A two-dimensional exciton near a dielectric interface in a magnetic field

At the distance d = 1 begins a medium with 1/9 times the permittivity, so v = 1/r + 0.8/√(r² + 4). In excitonic units the relative motion in the continuum plane has H = −½∇² + V, with V = −v + 0.005r² for equal masses and zero pseudomomentum in a field B = 0.2. Enclose E, the second level with angular momentum m = 2.

Bounds are rounded outwards (lower ones down, upper ones up), and coefficients so as to lower each tangent and raise the parabola. Gaps and percentages come from the printed numbers.

On radial functions, with measure r dr, H = −½(d²/dr² + (1/r)d/dr) + 2/r² + V. Near 0, v ≈ 1/r + 0.4, and far out v ≈ 1.8/r − 1.6/r³. Since V ≥ −1.8/r, the Coulomb level with one node, n = 7/2, gives E ≥ −1.8²/(2·3.5²) = −162/1225. V is convex in 1/r, so it lies above its tangent at r = 4.7, 0.3073 − 2.662/r. Hence E ≥ 0.3073 − 2.662²/(2·3.5²) ≥ 0.018. V is concave in r², so it lies below the parabola −0.4334 + 0.008896r² that touches at r = 6. Its frequency is ω = √0.017792, so E ≤ −0.4334 + 5ω ≤ 0.2336.

Some values, each from the unrounded v:
r | r·v | V | tangent | parabola
0.2 | 1.08 | −5.40 | −13.0 | −0.433
0.6 | 1.23 | −2.05 | −4.13 | −0.430
1 | 1.36 | −1.35 | −2.35 | −0.425
3 | 1.67 | −0.510 | −0.580 | −0.353
4 | 1.72 | −0.349 | −0.358 | −0.291
6 | 1.76 | −0.113 | −0.136 | −0.113
8 | 1.78 | 0.0980 | −0.0255 | 0.136
10 | 1.78 | 0.322 | 0.0411 | 0.456
30 | 1.80 | 4.44 | 0.219 | 7.57

Temple's E ≥ ⟨H⟩ − variance/(ρ − ⟨H⟩) needs a floor ρ under all but two levels of m = 2. The tangent at r = 5.8, with n = 9/2, gives 0.4907 − 3.628²/(2·4.5²) ≥ 0.1657. Counting nodes in a staircase below V gives ρ = 0.364.

Lehmann's and Ritz's bounds from r² (1 + (α − 0.4)r)exp(−αr), with a geometric sequence of α chosen afresh in each row. The moments (uncertified) are Ritz's, and the variance is that of the mixture with the highest Temple bound. Gaps are relative to the last ⟨v⟩.
functions | first α | ratio | ⟨r⟩ | ⟨v⟩ | variance | lower | upper | gap/⟨v⟩ | seconds, given the α
2 | 0.75 | 1.3 | 6.22 | 0.375 | 0.012 | 0.104 | 0.165 | 0.15 | 0.006
3 | 0.88 | 1.2 | 5.91 | 0.384 | 0.0039 | 0.130 | 0.149 | 0.048 | 0.008
4 | 0.7 | 1.2 | 5.61 | 0.394 | 0.0016 | 0.1351 | 0.1408 | 0.014 | 0.009
6 | 0.6 | 1.2 | 5.55 | 0.395 | 3.4e-4 | 0.13808 | 0.13908 | 0.0025 | 0.01
9 | 0.7 | 1.2 | 5.54 | 0.395 | 2.0e-5 | 0.138763 | 0.138844 | 2.1e-4 | 0.01
13 | 0.6 | 1.2 | 5.54 | 0.395 | 2.2e-6 | 0.1388246 | 0.1388335 | 2.3e-5 | 0.02
18 | 0.5 | 1.2 | 5.54 | 0.395 | 3.7e-7 | 0.1388312 | 0.1388328 | 4.1e-6 | 0.03

So 0.1388312 ≤ E ≤ 0.1388328. Half of the variance comes from r < 9.5 with two functions, and from r < 12 with 18. Relative to ⟨v⟩, the earlier lower bounds fall short of the best upper one by 69% (Coulomb) and 31% (tangent).

Some low levels:
m, level | tangent | parabola | lower | upper
0, 1 | −2.399 | −0.854 | −2.38264 | −2.38263
1, 1 | −0.491 | −0.298 | −0.44532 | −0.44531
0, 2 | −0.491 | −0.0675 | −0.40444 | −0.40443
2, 1 | −0.1692 | −0.0675 | −0.12883 | −0.12881
1, 2 | −0.1692 | 0.0953 | −0.05708 | −0.05707
0, 3 | −0.1692 | 0.2336 | −0.02016 | −0.02015
So 2p lies at least 0.0408 below 2s.